The first gap of the optical superlattice −2.5 cos 2x + 8 cos 6x

An atom on the infinite line has H = −d²/dx² + V with V = −2.5 cos 2x + 8 cos 6x, of period π, in recoil units. Bound the gap between bands 1 and 2.

Bounds are rounded outwards (lower ones down, upper ones up). Percentages, and bounds on the gap for this V, come from the printed numbers.

V is even, so by Floquet theory gap n lies between the levels aₙ and bₙ that grow out of cos nx and sin nx. Here they are a₁ and b₁, of antiperiod π. Subdividing the period proves V ≥ v = −9.29, against −10.5 from the amplitudes alone.

a₁ is the lowest level among cos x, cos 3x, cos 5x, …, where
V cos x = −1.25 cos x − 1.25 cos 3x + 4 cos 5x + 4 cos 7x
V cos 3x = −1.25 cos x + 4 cos 3x − 1.25 cos 5x + 4 cos 9x
V cos 5x = 4 cos x − 1.25 cos 3x − 1.25 cos 7x + 4 cos 11x
V cos 7x = 4 cos x − 1.25 cos 5x − 1.25 cos 9x + 4 cos 13x
Twice the mean of f(H − E)g, for f and g up to cos 7x, is the matrix

  [−0.25 − E, −1.25, 4, 4]
  [−1.25, 13 − E, −1.25, 0]
  [4, −1.25, 25 − E, −1.25]
  [4, 0, −1.25, 49 − E]

At E = −1.286 its pivots in Gaussian elimination (exact in sign) are 1.04, 12.8, 9.84 and −0.0683. As one is negative, min–max gives a₁ < −1.286. On the omitted waves H − E ≥ q² + v − E, where q ≥ 9 is the wave number. So the Schur complement is at least the matrix minus Σ uuᵀ/(q² + v − E), with u each wave's column of couplings. For the lower bound take E = −1.293:

omitted | u | denominator
cos 9x | (0, 4, 0, −1.25) | 81 − 9.29 + 1.293 = 73.003
cos 11x | (0, 0, 4, 0) | 121 − 9.29 + 1.293 = 113.003
cos 13x | (0, 0, 0, 4) | 169 − 9.29 + 1.293 = 161.003

The entries that change are
(2, 2): 14.293 − 16/73.003 ≈ 14.07383
(2, 4): 0 + 5/73.003 ≈ 0.06849
(3, 3): 26.293 − 16/113.003 ≈ 26.15141
(4, 4): 50.293 − 1.5625/73.003 − 16/161.003 ≈ 50.17222

The pivots become 1.04, 12.6, 9.81 and 0.0768. As none is negative, a₁ ≥ −1.293.

b₁ is the lowest level among sin x, sin 3x, sin 5x, …, where
V sin x = 1.25 sin x − 1.25 sin 3x − 4 sin 5x + 4 sin 7x
V sin 3x = −1.25 sin x − 4 sin 3x − 1.25 sin 5x + 4 sin 9x
V sin 5x = −4 sin x − 1.25 sin 3x − 1.25 sin 7x + 4 sin 11x
V sin 7x = 4 sin x − 1.25 sin 5x − 1.25 sin 9x + 4 sin 13x
Up to sin 7x the matrix is

  [2.25 − E, −1.25, −4, 4]
  [−1.25, 5 − E, −1.25, 0]
  [−4, −1.25, 25 − E, −1.25]
  [4, 0, −1.25, 49 − E]

At E = 0.784 its pivots are 1.47, 3.15, 6.41 and −0.166. As one is negative, b₁ < 0.784. For the lower bound take E = 0.75:

omitted | u | denominator
sin 9x | (0, 4, 0, −1.25) | 81 − 9.29 − 0.75 = 70.96
sin 11x | (0, 0, 4, 0) | 121 − 9.29 − 0.75 = 110.96
sin 13x | (0, 0, 0, 4) | 169 − 9.29 − 0.75 = 158.96

The entries that change are
(2, 2): 4.25 − 16/70.96 ≈ 4.02452
(2, 4): 0 + 5/70.96 ≈ 0.07046
(3, 3): 24.25 − 16/110.96 ≈ 24.10580
(4, 4): 48.25 − 1.5625/70.96 − 16/158.96 ≈ 48.12733

The pivots become 1.50, 2.98, 6.40 and 0.0384. As none is negative, b₁ ≥ 0.75.

So 2.036 ≤ b₁ − a₁ ≤ 2.077. With other numbers of waves in each sector:

waves | a₁ | b₁ | uncertainty/gap | time
1 | [−2.3, −0.2] | [−1.1, 2.3] | 269% | 3 ms
2 | [−1.7, −0.3] | [0.2, 1.8] | 147% | 3 ms
3 | [−1.37, −0.94] | [0.69, 1.04] | 38% | 3 ms
4 | [−1.2925, −1.2864] | [0.750, 0.784] | 2.0% | 2 ms
5 | [−1.2922, −1.2883] | [0.7533, 0.7582] | 0.43% | 2 ms
6 | [−1.29196, −1.29126] | [0.75367, 0.75421] | 0.061% | 2 ms
7 | [−1.2919219, −1.2919181] | [0.753697, 0.753726] | 0.0016% | 2 ms
8 | [−1.2919218, −1.2919202] | [0.7536987, 0.7537009] | 0.00019% | 2 ms

The gap therefore lies in [2.0456189, 2.0456227].

A band's Wannier function is centred on x = 0 if its two edges have the same parity, and on π/2 otherwise (Kohn, Zak). Certified with up to 24 waves, and rounded outwards:

band | bottom | top | centre
1 | a₀ ≥ −1.54 | a₁ ≤ −1.29 | 0
2 | b₁ ≥ 0.75 | b₂ ≤ 1.78 | 0
3 | a₂ ≥ 3.80 | b₃ ≤ 5.26 | π/2

Changing one amplitude:

amplitude of cos 6x | a₁ − b₁
−8 | [−2.72, −2.71]
0 | [−2.45, −2.44]
4 | [−2.27, −2.26]
8 | [−2.05, −2.04]
16 | [−1.54, −1.53]
24 | [−1.06, −1.05]